A sum of squares for two coupled anharmonic coordinates

(a) A particle in two dimensions has H = −∇² + V with V = 9x⁴ − 2x³y + y⁴/2 (ħ²/2m = 1). E₀ is its lowest energy. Enclose E₀ between a sum of squares and a Gaussian.
(b) As in (a), with V = 9x⁴ − 2x³y + y⁴.
(c) As in (a), with V = 9x⁴ − 2x³y + 4y⁴.

Bounds are rounded outwards (lower ones down, upper ones up). Gaps and percentages come from the rounded numbers as printed.

(a) For any real vector field W, H = ΣAᵢ†Aᵢ + U with Aᵢ = ∂ᵢ + Wᵢ and U = V + div W − |W|². So E₀ ≥ min U.

W = (x, y) has div W = 2 and |W|² = x² + y², so
  U = 9x⁴ − 2x³y + y⁴/2 − x² − y² + 2
    = 9(x² − xy/9 − y²/18 − 1/18)² + (17/36)(−2xy/17 + y² − 19/17)² + (15/17)(xy − 2/15)² + 41/30
and E₀ ≥ 41/30 > 1.36.

W = (2x, y/2) has div W = 5/2 and |W|² = 4x² + y²/4, so
  U = 9x⁴ − 2x³y + y⁴/2 − 4x² − y²/4 + 5/2
    = 9(x² − xy/9 − y²/18 − 2/9)² + (17/36)(−2xy/17 + y² − 1/2)² + (15/17)(xy − 17/60)² + 28/15
and E₀ ≥ 28/15 > 1.86.

W = (2x − y/12, 2y/3 − x/12) has div W = 8/3 and |W|² = 577x²/144 − 4xy/9 + 65y²/144, so
  U = 9x⁴ − 2x³y + y⁴/2 − 577x²/144 + 4xy/9 − 65y²/144 + 8/3
    = 9(x² − xy/9 − y²/36 − 577/2592)² + (71/144)(−4xy/71 + y² − 2917/5112)² + (55/142)(xy − 83/1980)² + 73399/35640
and E₀ ≥ 73399/35640 > 2.05.

Upper bound. Let ψ² be Gaussian with covariance C = [[α, κ], [κ, β]] and mean 0, so that its kinetic energy is tr C⁻¹/4. Here ⟨V⟩ = 27α² − 6ακ + 3β²/2. With α = 1/6, β = 1/2 and κ = 0, E₀ ≤ (3/2 + 1/2) + (3/4 + 3/8) = 25/8 < 3.13.

So 2.05 ≤ E₀ ≤ 3.13, a gap of 36% of the zero-point energy. Numerically (uncertified) E₀ ≈ 3.037. On the same scale the lower bounds 1.36, 1.86 and 2.05 miss it by 55%, 39% and 32%, and the upper by 3.1%.

(b) W = (x, y) has div W = 2 and |W|² = x² + y², so
  U = 9x⁴ − 2x³y + y⁴ − x² − y² + 2
    = 9(x² − xy/9 − y²/18 − 1/18)² + (35/36)(−2xy/35 + y² − 19/35)² + (31/35)(xy − 3/31)² + 52/31
and E₀ ≥ 52/31 > 1.67.

W = (2x, y) has div W = 3 and |W|² = 4x² + y², so
  U = 9x⁴ − 2x³y + y⁴ − 4x² − y² + 3
    = 9(x² − xy/9 − y²/18 − 2/9)² + (35/36)(−2xy/35 + y² − 22/35)² + (31/35)(xy − 9/31)² + 65/31
and E₀ ≥ 65/31 > 2.09.

W = (7x/3 − y/12, y − x/12) has div W = 10/3 and |W|² = 785x²/144 − 5xy/9 + 145y²/144, so
  U = 9x⁴ − 2x³y + y⁴ − 785x²/144 + 5xy/9 − 145y²/144 + 10/3
    = 9(x² − xy/9 − y²/72 − 785/2592)² + (575/576)(−8xy/575 + y² − 449/828)² + (319/2300)(xy − 75/319)² + 405455/183744
and E₀ ≥ 405455/183744 > 2.20.

Upper bound. Here ⟨V⟩ = 27α² − 6ακ + 3β². With α = 1/6, β = 1/3 and κ = 0, E₀ ≤ (3/2 + 3/4) + (3/4 + 1/3) = 10/3 < 3.34.

So 2.20 ≤ E₀ ≤ 3.34, a gap of 35% of the zero-point energy. Numerically (uncertified) E₀ ≈ 3.259. On the same scale the lower bounds 1.67, 2.09 and 2.20 miss it by 49%, 36% and 32%, and the upper by 2.5%.

(c) W = (3x/2, 3y/2) has div W = 3 and |W|² = 9x²/4 + 9y²/4, so
  U = 9x⁴ − 2x³y + 4y⁴ − 9x²/4 − 9y²/4 + 3
    = 9(x² − xy/9 − y²/18 − 1/8)² + (143/36)(−2xy/143 + y² − 171/572)² + (127/143)(xy − 81/508)² + 5043/2032
and E₀ ≥ 5043/2032 > 2.48.

Upper bound. Here ⟨V⟩ = 27α² − 6ακ + 12β². With α = 1/6, β = 1/4 and κ = 1/150, E₀ ≤ (5625/3746 + 1875/1873) + (3/4 − 1/150 + 3/4) < 4.00.

So 2.48 ≤ E₀ ≤ 4.00, a gap of 39% of the zero-point energy. Numerically (uncertified) E₀ ≈ 3.885. On the same scale the lower bound misses it by 36%, and the upper by 3.0%.